Weighted cluster bounds for the extended Hubbard model of poly(2,6-pyridinylene oxide)

An infinite chain of C5H3NO units is modelled by one π orbital on each of the sites A, C, D, E, F (carbon); B (imine nitrogen); G (two-coordinate oxygen). Each cell's bonds, with the far end's cell offset in brackets, are of four types:
  α: A–B, B–C, with t = 2.4
  β: A–F, C–D, with t = 2.4
  γ: D–E, E–F, with t = 2.4
  δ: C–G, G–A(1), with t = 1.8
Coordination numbers are 3 for A and C, and 2 for B, D, E, F and G.

  H = Σ_bonds [−t T_ij + V q_i q_j] + Σ_sites [(U/2) q_i² + ε q_i],

with T_ij = Σ_σ (c†_iσ c_jσ + h.c.) and q_i = n_i − Z_i. Here V = 2 and U = 8; ε = 0, Z = 1 on A, C, D, E and F; ε = −1.2, Z = 1 on B; ε = −2, Z = 2 on G. Energies are in eV. There are n = 8/7 electrons per site, or 8 per cell, and e is the ground-state energy per site. How well do clusters of 2 to 7 sites bound e from below?

Bounds are rounded outwards (lower ones down, upper ones up), and levels are rounded down unless marked “about”; a tiny safety margin can shift even round values. Unless stated otherwise, gaps and percentages come from the printed numbers.

Single bonds. Sharing each site's terms equally among its bonds writes H − μ Σ q_i, with μ = 2, as a sum of two-site operators h.
  α, 2 per cell (1 = A, 2 = B): h = −2.4 T_12 + 2 q_1 q_2 + (4/3) q_1² + 2 q_2² − (2/3) q_1 − 1.6 q_2. With N = 0 to 4 electrons the lowest levels are 7.6, 2.8 − 0.8√10 ≥ 0.2701, −4.2474, 8/15 − (2/3)√13 ≥ −1.8704 and 46/15.
  β, 2 per cell (1 = A, 2 = F): h = −2.4 T_12 + 2 q_1 q_2 + (4/3) q_1² + 2 q_2² − (2/3) q_1 − q_2. The levels are 7, 2.5 − 0.1√601 ≥ 0.0484, −4.1881, −1.5725 and 11/3.
  γ, 2 per cell (1 = D, 2 = E): h = −2.4 T_12 + 2 q_1 q_2 + 2(q_1² + q_2²) − (q_1 + q_2). The levels are 8, 0.6, 1 − 0.2√601 ≥ −3.9031, −1.4 and 4.
  δ, 2 per cell (1 = C, 2 = G): h = −1.8 T_12 + 2 q_1 q_2 + (4/3) q_1² + 2 q_2² − (2/3) q_1 − 2 q_2. The levels are 18, 10 − 0.2√181 ≥ 7.3092, 0.0045, 4/3 − (1/15)√1129 ≥ −0.9068 and 2/3.
A cell has ⟨Σ q_i⟩ = 0, so e ≥ [2 × (−4.2474) + 2 × (−4.1881) + 2 × (−3.9031) + 2 × (−0.9068)]/7 = −3.7844.

Upper bounds come from trial states. Uncorrelated sites, filled at random so as to minimize just the on-site terms, have energy 0. A Hartree–Fock state (local spins up to 0.17, hardly any net spin) gives e ≤ −1.5345. Matrix-product states of bond dimension 16, 40 and 100 give e ≤ −1.7217, −1.7586 and −1.7598. A gap is the distance from a lower bound to −1.7598, relative to the energy 1.7598 gained over the uncorrelated sites.

Anderson's clusters. Averaging a ground state over the lattice's symmetries keeps its energy and gives equivalent terms equal means. The equivalent sites are A ~ C and D ~ F. So if a cluster operator h has the same total coefficient, for each type of term, as one cell of H − μ Σ q_i, then 7e = ⟨h⟩, which is at least the lowest level λ of h over all sectors of particle number and Sᶻ. Each bound has its own best μ, and a cluster's means refer to a mixture of the lowest states of h with the right density. Several clusters (I, II, …) may share h, and then their λ add. In equal sharing, each of them counts once for every symmetric copy that it has per cell. The table gives the lower bound on e when each total is shared equally, and when the shares are optimized. Sites are named by position, so B1 is site B of cell 1.
row | sites | shape | bonds | largest sector | equal weights | optimized | gap | seconds
(a) | A0 B0 F0; D0 E0 F0; C0 D0 G0 | path; path; path | 1α 1β; 2γ; 1β 1δ | 9 | −2.5911 | −2.3387 | 33% | 0.3
(b) | A0 E0 F0; B0 C0 G0; D0 E0 F0 | path; path; path | 1β 1γ; 1α 1δ; 2γ | 9 | −2.8310 | −2.5921 | 47% | 0.3
(c) | B0 C0 D0 G0; A0 D0 E0 F0; A0 B0 C0 D0 | star; path; path | 1α 1β 1δ; 1β 2γ; 2α 1β | 36 | −2.3027 | −2.0529 | 17% | 0.8
(d) | B0 C0 D0 E0 G0; A0 B0 C0 G0 A1; A0 B0 D0 E0 F0 | tree; path; path | 1α 1β 1γ 1δ; 2α 2δ; 1α 1β 2γ | 100 | −2.2036 | −1.9390 | 10% | 2
(e) | B0 C0 D0 E0 G0; A0 B0 C0 G0 A1; A0 C0 D0 E0 F0 | tree; path; path | 1α 1β 1γ 1δ; 2α 2δ; 2β 2γ | 100 | −2.2077 | −1.9383 | 10% | 2
(f) | B0 C0 D0 E0 F0 G0; A0 B0 C0 D0 G0 A1 | tree; tree | 1α 1β 2γ 1δ; 2α 1β 2δ | 400 | −2.2081 | −1.8411 | 4.6% | 3
(g) | A0 B0 C0 D0 E0 F0 G0; B0 C0 D0 E0 F0 G0 A1 | 6-ring, one dangling site; tree | 2α 2β 2γ 1δ; 1α 1β 2γ 2δ | 1225 | −1.9865 | −1.7895 | 1.7% | 11
With equal weights (f) loses to some smaller cluster. Optimized, (d) with 5 sites beats every equal-weight row.

Number the sites as listed, from 1. Row (a) has bonds α 12, β 13 in I, γ 12 23 in II and β 12, δ 13 in III. In its certificate, at μ = 1.53, h is the sum over rows of the coefficient times the average of the operators.
operators | equal share | mean at equal shares (uncertified) | optimized coefficient, rounded
T_ij on β bonds, total −4.8:
  I: T_13 | 1/2 | 0.64 | −4.55
  III: T_12 | 1/2 | 1.66 | −0.25
q_i² on A and C, total 8:
  I: q_1² | 1/2 | 0.42 | 6.94
  III: q_1² | 1/2 | 0.35 | 1.06
q_i² on D and F, total 8:
  I: q_3² | 1/3 | 0.08 | 3.17
  II: q_1², q_3² | 1/3 | 0.27 | 3.78
  III: q_2² | 1/3 | 0.30 | 1.05
q_i q_j on β bonds, total 4:
  I: q_1 q_3 | 1/2 | −0.05 | 2.28
  III: q_1 q_2 | 1/2 | −0.24 | 1.72
q_i on A and C, total −3.06:
  I: q_1 | 1/2 | −0.07 | −2.88
  III: q_1 | 1/2 | 0.03 | −0.18
q_i on D and F, total −3.06:
  I: q_3 | 1/3 | −0.02 | −1.47
  II: q_1, q_3 | 1/3 | −0.03 | −2.17
  III: q_2 | 1/3 | 0.12 | 0.58
The terms that leave no choice add −4.8 T_12 + 4 q_2² + 4 q_1 q_2 − 2.73 q_2 on I; −4.8(T_12 + T_23)/2 + 4 q_2² + 4(q_1 q_2 + q_2 q_3)/2 − 1.53 q_2 on II; −3.6 T_13 + 4 q_3² + 4 q_1 q_3 − 3.53 q_3 on III.
With 0, 1, 2, … electrons the lowest levels are about 27.47, 7.35, −5.43, −9.384, −9.389, −1.40, 13.31 on I; 15.48, 4.14, −2.65, −4.753, −4.755, −0.41, 8.08 on II; 34.49, 13.65, −0.43, −2.231, −2.232, −0.09, 4.23 on III. The proved minima give e ≥ [−9.3889 − 4.7548 − 2.2324]/7 ≥ −2.3395. A separate certificate, not shown, has less rounded coefficients, and its own minima over all particle numbers give −2.3387. Equal weights let ⟨T_12⟩ in III exceed ⟨T_13⟩ in I by 1.02, and the optimum brings both to about 1.26.

Reweighting (a) gains 0.2524, or 30% of its gap at equal weights. By the unrounded bounds of separate runs, reweighting only T_ij gives 52% of that gain, only q_i² gives 30%, only q_i q_j gives 25% and only q_i gives 20%. Reweighting all but T_ij gives 68%, all but q_i² gives 81%, all but q_i q_j gives over 99% and all but q_i gives 75%.

The gap 0.5789 of (a) splits among the terms of H by the difference of their uncertified means:
term | coefficient per site | mean in the bound | in the best trial state | part of the gap
T_ij on α bonds | −24/35 | 1.426 | 1.193 | 0.160
T_ij on β bonds | −24/35 | 1.261 | 1.190 | 0.049
T_ij on γ bonds | −24/35 | 1.339 | 1.216 | 0.084
T_ij on δ bonds | −18/35 | 0.962 | 0.392 | 0.293
q_i² on A and C | 8/7 | 0.383 | 0.341 | −0.048
q_i² on B | 4/7 | 0.319 | 0.341 | 0.013
q_i² on D and F | 8/7 | 0.279 | 0.326 | 0.054
q_i² on E | 4/7 | 0.376 | 0.326 | −0.029
q_i² on G | 4/7 | 0.254 | 0.076 | −0.102
q_i q_j on α bonds | 4/7 | −0.212 | −0.157 | 0.031
q_i q_j on β bonds | 4/7 | −0.170 | −0.151 | 0.011
q_i q_j on γ bonds | 4/7 | −0.190 | −0.155 | 0.020
q_i q_j on δ bonds | 4/7 | −0.190 | −0.022 | 0.096
q_i on B | −6/35 | 0.094 | 0.117 | −0.004
q_i on G | −2/7 | −0.247 | −0.074 | −0.049

Result: −1.7895 ≤ e ≤ −1.7598 eV, a gap of 1.7%. The lower bound comes from row (g), by a separate certificate that is not shown. The best mean-field energy found, −1.5345, is too high by 0.2253 to 0.2550.